The mixture A₄B in a three-dimensional trap, with Coulomb forces

Four bosons A of mass 6 and one particle B of mass 1 move in ℝ³, each with p²/2m + ½mx² (ħ = ω = 1). A pair at distance r has V = 1/r for AA and V = 3/r for AB. E is the ground-state energy.

Bounds, including those on the pairs' levels, are rounded outwards (lower ones down, upper ones up). The gap and its percentage come from the printed numbers.

The total mass is 24 + 1 = 25. Post's identity makes H − 3/2 a sum of pair terms ½wp² + ½kr² + V, with k = mm′/25 and w = (m + m′)²/(25mm′). Bazley's projection certifies their levels.
pair | number | k | w | √(wk) | first order | level ≥
AA | 6 | 36/25 | 4/25 | 0.4800 | 0.7200 + 1.9544 | 2.1321
AB | 4 | 6/25 | 49/150 | 0.2800 | 0.4200 + 3.1340 | 2.1877
So E ≥ 1.5 + 6 × 2.1321 + 4 × 2.1877 = 23.0434.

The internal kinetic energy of A₄ can be reshared, since any normalized mix of pᵢ − P/N, pⱼ − P′/N′ and two species' relative momentum is conjugate to r, with P and P′ their total momenta. A share s from N bosons of total mass M gives like pairs w = 4s/M, and n unlike pairs √w = Σ√(s(N − 1)²/Mn) + √((M + M′)²/25MM′n). A gives 0.964 (was 24/25) to AA and 0.036 (was 1/25) to AB (0.35 s to optimize).
pair | w, rounded down | √(wk) | first order | level ≥
AA | 0.964 × 1/6 ≥ 0.16066 | 0.4810 | 0.7215 + 1.9524 | 2.1330
AB | [√(0.036 × 3/32) + √(25/96)]² ≥ 0.32308 | 0.27846 | 0.4177 + 3.1427 | 2.1863
Now E ≥ 1.5 + 6 × 2.1330 + 4 × 2.1863 = 23.0432.

From above take exp(−½Σar²), with a = 0.65 for AA and 0.057 for AB. A pair has ⟨r²⟩ = (3/2)R and ⟨1/r⟩ = 2/√(πR), where R is its resistance in a network of conductances a. Modes within A have stiffness 4 × 0.65 + 1 × 0.057 = 2.657. Energies are rounded up.
pair | R | (3/4)a(1/m + 1/m′) | (3/4)kR | ⟨V⟩ | all such pairs
AA | 2/2.657 ≈ 0.75273 | 0.1625 | 0.8130 | 1.3006 | 13.6566
AB | (3/4)/2.657 + 1/0.2280 ≈ 4.668 | 0.0499 | 0.8403 | 1.5668 | 9.8280
With the centre of mass, E ≤ 24.9846.

So 23.0434 ≤ E ≤ 24.9846. The gap 1.9412 is 14% of the trial state's Σ|⟨V⟩| = 14.1, and resharing left a wider one, 1.9414, with its rounded shares and levels. Gaussians of the unrounded widths overshoot the reshared levels by totals of 0.8441 for AA and 1.0908 for AB, leaving 0.0065 for the trial state's extra kinetic energy and rounding.

Scaling every V gives:
V for AB | A's share to AB | Post | reshared | upper
0.6/r | 0.029 | 11.669 | 11.671 | 11.875
12/r | 0.038 | 50.175 | 50.176 | 58.051